Which occupied and virtual blocks of T1 and T2 matter: 5 electrons in 6 orbitals of CoF(CO)₂⁺ with its C5–O6 bond stretched to 2.40 Å

CoF(CO)₂⁺, trigonal planar at the metal, with its C5–O6 bond stretched from 1.15 to 2.40 Å. It lies in the xy plane. We keep 5 electrons in 6 localized ROHF/def2-SVP orbitals of the doublet, and freeze the other 58. Filled in the mean field: 1 = dx²−y²(Co), 2 = sp(C5). Half filled: 3 = dz²(Co). Empty: 4 = pz(C5), 5 = p(C5), 6 = p(O6).

H = Σ h_pq E_pq + ½ Σ (pq|rs)(E_pq E_rs − δ_qr E_ps), where E_pq = a_p†a_q + b_p†b_q, and a and b annihilate up and down electrons. Our bounds are for this finite model, defined by these rounded integrals, with h_pq = h_qp, (pq|rs) = (qp|rs) = (rs|pq) and all others zero. Repulsion integrals under 2 were replaced by their mean field. All energies are in millihartree.
h11 = −3132, h22 = −2285, h33 = −3020, h44 = −2145, h55 = −2132, h66 = −1046, h13 = 6, h15 = −146, h23 = −18, h25 = −41, h26 = 116, h35 = −4, h36 = −8, h56 = 16
(11|11) = 881, (11|22) = 249, (11|33) = 828, (11|44) = 305, (11|55) = 321, (11|66) = 135, (22|22) = 657, (22|33) = 233, (22|44) = 555, (22|55) = 549, (22|66) = 289, (33|33) = 939, (33|44) = 290, (33|55) = 297, (33|66) = 131, (44|44) = 598, (44|55) = 533, (44|66) = 232, (55|55) = 587, (55|66) = 233, (66|66) = 794
(12|12) = 2, (13|13) = 37, (14|14) = 2, (15|15) = 37, (24|24) = 92, (25|25) = 91, (26|26) = 22, (35|35) = 2, (45|45) = 30, (46|46) = 2, (56|56) = 3
(11|12) = 13, (11|13) = −3, (11|15) = 121, (11|23) = 7, (11|25) = 17, (11|26) = −17, (11|36) = 4, (22|12) = −5, (22|15) = −50, (22|23) = −5, (22|25) = −2, (22|26) = −66, (22|35) = 2, (33|12) = 12, (33|13) = −3, (33|15) = 116, (33|23) = 8, (33|25) = 14, (33|26) = −16, (33|36) = 5, (44|12) = −4, (44|15) = −41, (44|25) = −2, (44|26) = −56, (44|35) = 2, (44|56) = 2, (55|12) = −5, (55|15) = −47, (55|25) = −4, (55|26) = −55, (55|35) = 2, (55|56) = 2, (66|15) = −15, (66|23) = −3, (66|25) = −13, (66|26) = 63, (66|36) = −5, (66|56) = 5
(12|15) = 5, (12|25) = −12, (12|56) = 2, (13|35) = 8, (14|24) = −2, (14|45) = −5, (15|23) = 2, (15|26) = 6, (24|34) = 2, (24|46) = −13, (25|26) = −2, (25|56) = −13

We want the energy E of the lowest doublet to within 1, using only some blocks of the three-index conditions. A block takes each factor from one class of the mean field's orbitals: occupied (o), {1,2}; singly occupied (s), {3}; virtual (v), {4,5,6}. The variational 2-RDM (two-electron reduced density matrix) lower bound, or bootstrap, is a semidefinite program. Its unknowns are the one- and two-body moments (expectation values), and it minimizes ⟨H⟩ under conditions that the true state meets. The moments that it finds, the minimizer, need not be those of any state. They can be taken real, and averaged over spin rotations and the changes of orbitals' signs that leave H unchanged. For an open shell, averaging over rotations makes the program smaller but the bound weaker. We start with the sum rules ⟨N⟩ = 5, ⟨E_pq N⟩ = 5⟨E_pq⟩ and ⟨S²⟩ = ¾, and with ⟨O†O⟩ ≥ 0 for every O that removes two electrons (the P condition), adds two (Q) or moves one (G). At each step we try further conditions, shortlist them, and from that list keep the cheapest that meets the target, or else the cheapest that gains at least three quarters as much as the best. A new block can be a matrix of its own, or share one with other blocks, which adds the entries between them. If it joins the last matrix that we kept, we count only the rise in cost.

For orbital 1, say, α1 = a1†a1, β1 = b1†b1, α1′ = 1 − α1, n1 = E11, m1 = 2 − n1, q1 = n1 − 1, S1 is its spin, and d1 projects on double occupation. A configuration lists the number of electrons in each orbital. The upper bound comes from a truncated configuration-interaction (CI) trial state, here CI in the configurations 221000, 201200, 201020, 121010, 021020, 111011, 201002 and 112010, at −9267.11. Its main configurations, with their weights rounded down, are 221000 95.7%, 201200 2.1%, 201020 1.9%, 121010 0.04%, 021020 0.04%. We build several such states with the help of full CI, which is affordable here, and pick one with a small error. Full CI also guides the search, by showing how much is left to gain. Numbers are computed in floating point unless they are called proved. Proved bounds are rounded outwards. Unproved energies and gains can be off by 1 in their last digit, as we round them so that they add up. Working uses the printed numbers, an expectation value given without working uses the unrounded moments, and a 0 may be a small number rounded.

Step 1. P, Q and G give −9271.66, which leaves a gap of 4.55. We show a few of the moments, rounded, in units of 10⁻⁴. We mostly pick ones that differ a lot from the trial state's, or that a test below depends on.
moment | meaning | trial state | minimizer
m1 | holes in dx²−y²(Co) | 17 | 220
q3 | excess electrons in dz²(Co) | 0 | −109
m2n4 | holes in sp(C5) times electrons in pz(C5) | 855 | 1155
m2n5 | holes in sp(C5) times electrons in p(C5) | 776 | 1094
q3n5 | excess electrons in dz²(Co) times electrons in p(C5) | 0 | 108
S3·S4 | spin correlation of dz²(Co) and pz(C5) | 0 | −159
E51 | an electron from dx²−y²(Co) to p(C5) | −74 | −366
Against the trial state, the minimizer changes the terms of H that move no electrons by +7.3. Among the others, it saves most on moving an electron from dx²−y²(Co) to p(C5) (−3.4), then a pair from dx²−y²(Co) to p(C5) (−3.2), then a pair from sp(C5) to pz(C5) (−2.3).

To find the numbered tests, we scan thousands of simple three-index inequalities at the minimizer, and pick a few that it breaks, favouring short ones with a large estimated gain.

Erdahl's T2 condition is ⟨O†O + OO†⟩ ≥ 0 for any sum O of products of a creator followed by two annihilators. The three-body terms cancel.
(1) This tests a diagonal element of T2 on dz²(Co) and p(C5), with u = b5†a3b3, writing (u,v) for ⟨u†v + vu†⟩.
(u,u) = ⟨α3β3β5′ + α3′β3′β5⟩ = ⟨β5 + α3β3 − α3β5 − β3β5⟩ = 321 + 15 − 164 − 211 = −39, which is impossible. The trial state gives 0.2.

T1 is like T2, but for products of three annihilators.
(2) This tests the spins and occupations of sp(C5), pz(C5) and p(C5) with the T1 operators u = a2a4b5 and v = a2b4a5.
(u,u) = ⟨α2α4β5 + α2′α4′β5′⟩ = ⟨α2′ − α2′α4 − α2′β5 + α4β5⟩ = 488 − 278 − 284 + 31 = −43, which is already impossible
(v,v) = ⟨α2β4α5 + α2′β4′α5′⟩ = ⟨α2′ − α2′β4 − α2′α5 + β4α5⟩ = 488 − 299 − 263 + 31 = −43, which is already impossible
(u,v) = ⟨−a4†b5†b4a5⟩ = 20
For O = u − v, (O,O) = −43 + (−43) − 2(20) = −126, which is impossible. The trial state gives 3.3.

A condition's cost is its number of Lagrange multipliers: one for an equation or inequality, and r(r + 1)/2 for each spin block with r rows, which makes 2034 for P, Q and G. Its least eigenvalue is that of its matrix at the current minimizer, in the moments' units, with a row for each distinct product of operators. Its gain is the rise in the bound when we add it and solve again.
condition | cost | least eigenvalue | gain
T1 on ooo | 3 | 9489 | 0.00
T1 on oos | 11 | 4671 | 0.00
T1 on oov | 84 | −6.8 | 0.01
T1 on oss | 3 | −70 | 0.30
T1 on osv | 99 | 9.4 | 0.00
T1 on ovv | 192 | −66 | 1.66
T1 on ssv | 6 | 61 | 0.00
T1 on svv | 51 | 4645 | 0.00
T1 on vvv | 37 | 9361 | 0.00
T2 on o†oo | 39 | 9.8 | 0.00
T2 on o†os | 46 | −12 | 0.00
T2 on o†ov | 378 | −26 | 0.38
T2 on o†ss | 3 | 101 | 0.00
T2 on o†sv | 99 | 4787 | 0.00
T2 on o†vv | 192 | 9345 | 0.00
T2 on s†oo | 11 | 4843 | 0.00
T2 on s†os | 13 | 4902 | 0.00
T2 on s†ov | 99 | 7.7 | 0.00
T2 on s†ss | 1 | 4946 | 0.00
T2 on s†sv | 27 | 4824 | 0.00
T2 on s†vv | 51 | 4546 | 0.00
T2 on v†oo | 84 | 9419 | 0.00
T2 on v†os | 99 | 4674 | 0.00
T2 on v†ov | 837 | −15 | 0.01
T2 on v†ss | 6 | −39 | 0.11
T2 on v†sv | 216 | −84 | 0.01
T2 on v†vv | 423 | −0.80 | 0.00
We keep T1 on ovv, and the gap falls to 2.89.

Step 2.
moment | meaning | trial state | minimizer
d5 | p(C5) doubly occupied | 198 | 241
m1 | holes in dx²−y²(Co) | 17 | 173
m2n5 | holes in sp(C5) times electrons in p(C5) | 776 | 941
S2·S3 | spin correlation of sp(C5) and dz²(Co) | 0 | −106
E51 | an electron from dx²−y²(Co) to p(C5) | −74 | −403

(3) This tests the amplitude for moving an electron from dx²−y²(Co) to p(C5) with the T2 operators u = b5†a1a5 and v = b3†a3a5.
(u,u) = ⟨α1α5β5′ + α1′α5′β5⟩ = ⟨α5 − α1′α5 + α1′β5 − α5β5⟩ = 260 − 85 + 56 − 241 = −10, which is already impossible
(v,v) = ⟨α3β3′α5 + α3′β3α5′⟩ = ⟨β3 − α3β3 + α3α5 − β3α5⟩ = 5039 − 89 + 179 − 153 = 4976
(u,v) = ⟨−a3†b5†b3a1⟩ = 223
For O = 20u − v, (O,O) = 400(−10) + 4976 − 40(223) = −7944, which is impossible. The trial state gives 2738.

(4) This tests the amplitude for moving a pair from sp(C5) to pz(C5) with the T1 operators u = a2b2a5, v = a1b1a5 and w = a4b4a5.
(u,u) = ⟨α2β2α5 + α2′β2′α5′⟩ = ⟨α5 + α2′β2′ − α2′α5 − β2′α5⟩ = 260 + 435 − 235 − 235 = 225
(v,v) = ⟨α1β1α5 + α1′β1′α5′⟩ = ⟨α5 + α1′β1′ − α1′α5 − β1′α5⟩ = 260 + 34 − 85 − 56 = 153
(w,w) = ⟨α4β4α5 + α4′β4′α5′⟩ = ⟨1 − α4 − β4 − α5 + α4β4 + α4α5 + β4α5⟩ = 10000 − 245 − 245 − 260 + 244 + 18 + 18 = 9530
(u,v) = ⟨a2†b2†b1a1⟩ = 74
(u,w) = ⟨a4†b4†b2a2⟩ = −1518
(v,w) = ⟨a4†b4†b1a1⟩ = 28
For O = 6u − 2v + w, (O,O) = 36(225) + 4(153) + 9530 − 24(74) + 12(−1518) − 4(28) = −1862, which is impossible. The trial state gives 456.

From here on we list a block on its own only if its least eigenvalue is negative, and among the six lowest for single blocks. We try only a few shared matrices: up to five that add a block to the last matrix that we kept and, from step 3, up to two that pair new blocks of the other type, T1 or T2. Where there are more to choose from, we compare their least eigenvalues, and favour low ones. We solve with 31 conditions, and list 11.
condition | cost | least eigenvalue | gain
T1 on oov | 84 | −6.4 | 0.01
T1 on osv | 99 | −14 | 0.00
T1 on ssv | 6 | −7.7 | 0.00
T2 on o†os | 46 | −42 | 0.00
T2 on v†ov | 837 | −12 | 0.08
T2 on v†sv | 216 | −99 | 0.01
T1 on ovv and ooo in one matrix | 39 | −24 | 0.28
T1 on ovv and oov in one matrix | 318 | −21 | 0.23
T1 on ovv and osv in one matrix | 351 | −22 | 0.02
T1 on ovv and ssv in one matrix | 60 | −30 | 0.01
T1 on ovv and svv in one matrix | 231 | −11 | 0.23
The last addition has raised the gain of T2 on v†ov from 0.01 to 0.08. We keep T1 on ovv and ooo in one matrix, and the gap falls to 2.61.

Step 3.
moment | meaning | trial state | minimizer
m2n4 | holes in sp(C5) times electrons in pz(C5) | 855 | 971
S2·S3 | spin correlation of sp(C5) and dz²(Co) | 0 | −151
S3·S4 | spin correlation of dz²(Co) and pz(C5) | 0 | 90
S3·S5 | spin correlation of dz²(Co) and p(C5) | −4 | 66
E51 | an electron from dx²−y²(Co) to p(C5) | −74 | −365

(5) This tests the spins and occupations of dx²−y²(Co), dz²(Co) and p(C5) with the T2 operators u = b5†b3a5 and v = b1†a1b3.
(u,u) = ⟨β3α5β5′ + β3′α5′β5⟩ = ⟨β5 + β3α5 − β3β5 − α5β5⟩ = 253 + 125 − 169 − 237 = −28, which is already impossible
(v,v) = ⟨α1β1′β3 + α1′β1β3′⟩ = ⟨α1′ − α1′β1′ − α1′β3 + β1′β3⟩ = 71 − 28 − 63 + 64 = 44
(u,v) = ⟨a1†b5†b1a5⟩ = 24
For O = 2u − v, (O,O) = 4(−28) + 44 − 4(24) = −164, which is impossible. The trial state gives 26.2.

(6) This tests the amplitude for moving a pair from sp(C5) to p(C5) with the T1 operators u = a2b2a4 and v = a4a5b5.
(u,u) = ⟨α2β2α4 + α2′β2′α4′⟩ = ⟨α4 + α2′β2′ − α2′α4 − β2′α4⟩ = 244 + 431 − 242 − 243 = 190
(v,v) = ⟨α4α5β5 + α4′α5′β5′⟩ = ⟨1 − α4 − α5 − β5 + α4α5 + α4β5 + α5β5⟩ = 10000 − 244 − 253 − 253 + 8 + 7 + 237 = 9502
(u,v) = ⟨a5†b5†b2a2⟩ = −1407
For O = 7u + v, (O,O) = 49(190) + 9502 + 14(−1407) = −886, which is impossible. The trial state gives 55.

We solve with 32 conditions, and list 12.
condition | cost | least eigenvalue | gain
T1 on osv | 99 | −25 | 0.00
T2 on o†os | 46 | −68 | 0.01
T2 on v†ov | 837 | −8.8 | 0.06
T2 on v†sv | 216 | −120 | 0.03
T2 on v†vv | 423 | −1.2 | 0.00
T1 on ovv, ooo and oos in one matrix | 97 | −1.8 | 0.01
T1 on ovv, ooo and oov in one matrix | 342 | −13 | 0.14
T1 on ovv, ooo and osv in one matrix | 375 | −29 | 0.05
T1 on ovv, ooo and ssv in one matrix | 66 | −14 | 0.01
T1 on ovv, ooo and svv in one matrix | 249 | −9.5 | 0.19
T2 on v†ov and v†sv in one matrix | 1863 | −121 | 0.09
T2 on s†ss and v†sv in one matrix | 235 | −121 | 0.03
We keep T1 on ovv, ooo and svv in one matrix, and the gap falls to 2.42.

Step 4.
moment | meaning | trial state | minimizer
m2n4 | holes in sp(C5) times electrons in pz(C5) | 855 | 963
m2n5 | holes in sp(C5) times electrons in p(C5) | 776 | 888
S2·S3 | spin correlation of sp(C5) and dz²(Co) | 0 | −151
S3·S5 | spin correlation of dz²(Co) and p(C5) | −4 | 75
E51² | a pair from dx²−y²(Co) to p(C5) | −422 | −1004
Against the trial state, the minimizer changes the terms of H that move no electrons by +4.59. Among the others, it saves most on moving a pair from dx²−y²(Co) to p(C5) (−2.15), then an electron from dx²−y²(Co) to p(C5) (−1.61), then a pair from sp(C5) to pz(C5) (−1.40).

(7) This tests the amplitude for moving an electron from dx²−y²(Co) to p(C5) with the T1 operators u = a2a4b5, v = b2a4a5 and w = a1b2a4.
(u,u) = ⟨α2α4β5 + α2′α4′β5′⟩ = ⟨α2′ − α2′α4 − α2′β5 + α4β5⟩ = 462 − 241 − 222 + 4 = 3
(v,v) = ⟨β2α4α5 + β2′α4′α5′⟩ = ⟨β2′ − β2′α4 − β2′α5 + α4α5⟩ = 462 − 241 − 222 + 5 = 4
(w,w) = ⟨α1β2α4 + α1′β2′α4′⟩ = ⟨α4 + α1′β2′ − α1′α4 − β2′α4⟩ = 242 + 34 − 7 − 241 = 28
(u,v) = ⟨−a2†b5†b2a5⟩ = 1
(u,w) = ⟨−a2†b5†b2a1⟩ = −11
(v,w) = ⟨−a5†a1β2′ + a5†a1α4⟩ = −(−24) + (−13) = 11
For O = 2u − 2v + w, (O,O) = 4(3) + 4(4) + 28 − 8(1) + 4(−11) − 4(11) = −40, which is impossible. The trial state gives 12.

We solve with 31 conditions, and list 12.
condition | cost | least eigenvalue | gain
T1 on osv | 99 | −3.8 | 0.00
T2 on o†os | 46 | −71 | 0.01
T2 on v†ov | 837 | −5.9 | 0.03
T2 on v†sv | 216 | −94 | 0.03
T2 on v†vv | 423 | −0.14 | 0.00
T1 on ovv, ooo, svv and oos in one matrix | 136 | −1.5 | 0.01
T1 on ovv, ooo, svv and oov in one matrix | 459 | −11 | 0.07
T1 on ovv, ooo, svv and osv in one matrix | 501 | −11 | 0.02
T1 on ovv, ooo, svv and ssv in one matrix | 93 | −6.5 | 0.00
T1 on ovv, ooo, svv and vvv in one matrix | 278 | −0.63 | 0.00
T2 on v†os and v†sv in one matrix | 585 | −111 | 0.04
T2 on o†sv and v†sv in one matrix | 585 | −110 | 0.04
We keep T1 on ovv, ooo, svv and oov in one matrix, and the gap falls to 2.35.

Step 5. The unit is now 10⁻⁵.
moment | meaning | trial state | minimizer
d5 | p(C5) doubly occupied | 1980 | 2343
S1·S5 | spin correlation of dx²−y²(Co) and p(C5) | −8 | −215
S2·S3 | spin correlation of sp(C5) and dz²(Co) | −1 | −591
S3·S5 | spin correlation of dz²(Co) and p(C5) | −35 | 661
E51² | a pair from dx²−y²(Co) to p(C5) | −4223 | −9919

(8) This tests a diagonal element of T2 on dx²−y²(Co) and p(C5), with u = b5†a1a5.
(u,u) = ⟨α1α5β5′ + α1′α5′β5⟩ = ⟨α5 − α1′α5 + α1′β5 − α5β5⟩ = 2437 − 459 + 316 − 2343 = −49, which is impossible. The trial state gives 31.

We solve with 30 conditions, and list 12.
condition | cost | least eigenvalue | gain
T1 on ssv | 6 | −5.9 | 0.00
T2 on o†os | 46 | −95 | 0.00
T2 on v†ov | 837 | −55 | 0.03
T2 on v†sv | 216 | −791 | 0.01
T2 on v†vv | 423 | −3.3 | 0.00
T1 on ovv, ooo, svv, oov and oos in one matrix | 187 | −16 | 0.02
T1 on ovv, ooo, svv, oov and oss in one matrix | 85 | −24 | 0.00
T1 on ovv, ooo, svv, oov and osv in one matrix | 663 | −36 | 0.02
T1 on ovv, ooo, svv, oov and ssv in one matrix | 129 | −73 | 0.01
T1 on ovv, ooo, svv, oov and vvv in one matrix | 377 | −311 | 0.82
T2 on v†os and v†sv in one matrix | 585 | −978 | 0.02
T2 on o†sv and v†sv in one matrix | 585 | −975 | 0.02
We keep T1 on ovv, ooo, svv, oov and vvv in one matrix, and the gap falls to 1.53.

In one more step we solve with 28 conditions, but the one that we would keep narrows the gap by only 2%. We stop without it.

T2′ extends T2 by letting each of its two squares add its own single annihilators, on any of the same orbitals, to O.
These five additions cost 1316, and fall short of the target. For comparison, P, Q and G would leave 1.43 with all of T1 at a cost of 2695, or 0.25 with all of T2′ at a cost of 30201.

For the member of the multiplet with Sz = S, which S₊ annihilates, instead of the average over rotations, P, Q and G alone would cost 5772 and leave an energy gap of 2.16.

For the conditions that we kept, the Lagrange multipliers write H as a constant plus terms with nonnegative expectation values (a sum-of-squares certificate, too long to print). Rounding them and the trial state, checking in exact arithmetic and rounding the result outwards proves −9268.65 ≤ E ≤ −9267.11.
Evaluating the certificate in the trial state shows where the remaining gap is, rounded so as to add up: 0.15 in P, 0.33 in Q, 0.66 in G and 0.39 in T1 on ovv, ooo, svv, oov and vvv in one matrix. Full CI gives −9267.28, so 0.17 of the gap is the trial state's own error.